Local energies for the spin-1/2 XXZ model on a graph of six sites and nine bonds

The bonds ⟨ij⟩ are 1–2, 1–3, 2–3, 2–4, 3–4, 3–5, 3–6, 4–5, 4–6. H = Σ J [Δ SᵢᶻSⱼᶻ − SᵢˣSⱼˣ − SᵢʸSⱼʸ], in the sector whose total Sᶻ is N below its maximum. Enclose the lowest eigenvalue E₀ for
  (a) N = 3; J = 4; Δ = −1/2
  (b) N = 3; J = 4 on 1–3, 16 on 1–2, 2–4, 3–4 and 8 elsewhere; Δ = 1

Bounds are rounded outwards (lower ones down, upper ones up). Percentages come from the rounded numbers as printed.

(a) No off-diagonal element is positive, so by Perron–Frobenius some ground state is nonnegative and has every symmetry. Up to the site permutation (5 6), and flipping all spins, the amplitudes (with their weights) are ψ₁ on ↓↓↓↑↑↑ (2), ψ₂ on ↓↓↑↓↑↑ (2), ψ₃ on ↓↓↑↑↓↑ (4), ψ₄ on ↓↑↓↓↑↑ (2), ψ₅ on ↓↑↓↑↓↑ (4), ψ₆ on ↓↑↑↓↓↑ (4), ψ₇ on ↓↑↑↑↓↓ (2). The weight w counts the configurations that share an amplitude. H is symmetric for the squared norm Σ wψ², and ⟨H⟩ = Σ wψ(Hψ)/Σ wψ². On the amplitudes, H acts as
  (Hψ)₁ = −(1/2)ψ₁ − 2ψ₂ − 4ψ₃ − 2ψ₄
  (Hψ)₂ = −2ψ₁ + (1/2)ψ₂ − 4ψ₃ − 2ψ₄ − 2ψ₇
  (Hψ)₃ = −2ψ₁ − 2ψ₂ + (1/2)ψ₃ − 2ψ₅ − 4ψ₆
  (Hψ)₄ = −2ψ₁ − 2ψ₂ + (5/2)ψ₄ − 4ψ₅ − 4ψ₆ − 2ψ₇
  (Hψ)₅ = −2ψ₃ − 2ψ₄ + (1/2)ψ₅ − 4ψ₆ − 2ψ₇
  (Hψ)₆ = −4ψ₃ − 2ψ₄ − 4ψ₅ + (3/2)ψ₆ − 2ψ₇
  (Hψ)₇ = −2ψ₂ − 2ψ₄ − 4ψ₅ − 4ψ₆ + (3/2)ψ₇
The row sums are −17/2, −19/2, −19/2, −23/2, −19/2, −21/2, −21/2, so E₀ ≥ −23/2 (Gershgorin).

For any positive ψ, the lowest level is a weighted average of the entry-by-entry ratios Hψ/ψ, as the overlap of ψ with that nonnegative ground state shows. So the least ratio is a lower bound (Barta), while ⟨H⟩ is an upper bound. ψ = (14, 16, 16, 19, 17, 18, 19) gives Hψ = (−141, −160, −158, −381/2, −343/2, −181, −363/2), with ratios of about −10.07, −10, −9.875, −10.03, −10.09, −10.06, −9.55. The least gives E₀ ≥ −343/34 ≥ −10.0883, and ⟨H⟩ = (−3948 − 5120 − 10112 − 7239 − 11662 − 13032 − 6897)/(392 + 512 + 1024 + 722 + 1156 + 1296 + 722) ≤ −9.9605.

ψ = (58, 65, 65, 78, 70, 74, 75) gives Hψ = (−575, −1299/2, −1299/2, −777, −697, −735, −1499/2), with ratios of about −9.91, −9.99, −9.99, −9.96, −9.96, −9.93, −9.99. The least gives E₀ ≥ −1499/150 ≥ −9.9934, and ⟨H⟩ = (−66700 − 84435 − 168870 − 121212 − 195160 − 217560 − 112425)/(6728 + 8450 + 16900 + 12168 + 19600 + 21904 + 11250) ≤ −9.9624.

Hence −9.9934 ≤ E₀ ≤ −9.9624, a gap of 0.33% of the trial energy's depth below the best unsymmetrized configuration (at −1/2). Numerically (uncertified) E₀ ≈ −9.9625, so the lower bound has over 99% of the slack.

(b) Now
  (Hψ)₁ = −ψ₁ − 8ψ₂ − 8ψ₃ − 8ψ₄
  (Hψ)₂ = −8ψ₁ + ψ₂ − 8ψ₃ − 4ψ₄ − 2ψ₇
  (Hψ)₃ = −4ψ₁ − 4ψ₂ + ψ₃ − 4ψ₅ − 10ψ₆
  (Hψ)₄ = −8ψ₁ − 4ψ₂ − 13ψ₄ − 8ψ₅ − 8ψ₆ − 8ψ₇
  (Hψ)₅ = −4ψ₃ − 4ψ₄ − 5ψ₅ − 16ψ₆ − 4ψ₇
  (Hψ)₆ = −10ψ₃ − 4ψ₄ − 16ψ₅ − 11ψ₆ − 4ψ₇
  (Hψ)₇ = −2ψ₂ − 8ψ₄ − 8ψ₅ − 8ψ₆ − 3ψ₇
The row sums are −25, −21, −21, −49, −33, −45, −29, so E₀ ≥ −49.

ψ = (3, 3, 3, 6, 4, 5, 4) gives Hψ = (−99, −77, −87, −218, −152, −189, −138), with ratios of about −33, −25.67, −29, −36.33, −38, −37.8, −34.5. The least gives E₀ ≥ −38, and ⟨H⟩ = (−594 − 462 − 1044 − 2616 − 2432 − 3780 − 1104)/(18 + 18 + 36 + 72 + 64 + 100 + 32) = −3008/85 ≤ −35.3882.

ψ = (5, 4, 5, 12, 9, 11, 8) gives Hψ = (−173, −140, −177, −436, −321, −395, −288), with ratios of about −34.6, −35, −35.4, −36.33, −35.67, −35.91, −36. The least gives E₀ ≥ −109/3 ≥ −36.3334, and ⟨H⟩ = (−1730 − 1120 − 3540 − 10464 − 11556 − 17380 − 4608)/(50 + 32 + 100 + 288 + 324 + 484 + 128) ≤ −35.8449.

ψ = (29, 23, 29, 72, 53, 65, 48) gives Hψ = (−1021, −825, −1041, −2588, −1901, −2333, −1710), with ratios of about −35.21, −35.87, −35.90, −35.94, −35.87, −35.89, −35.625. The least gives E₀ ≥ −647/18 ≥ −35.9445, and ⟨H⟩ = (−59218 − 37950 − 120756 − 372672 − 403012 − 606580 − 164160)/(1682 + 1058 + 3364 + 10368 + 11236 + 16900 + 4608) ≤ −35.8490.

Hence −35.9445 ≤ E₀ ≤ −35.8490, a gap of 0.42% of the trial energy's depth below the best unsymmetrized configuration (at −13). Numerically E₀ ≈ −35.8497, so the lower bound has over 99% of the slack.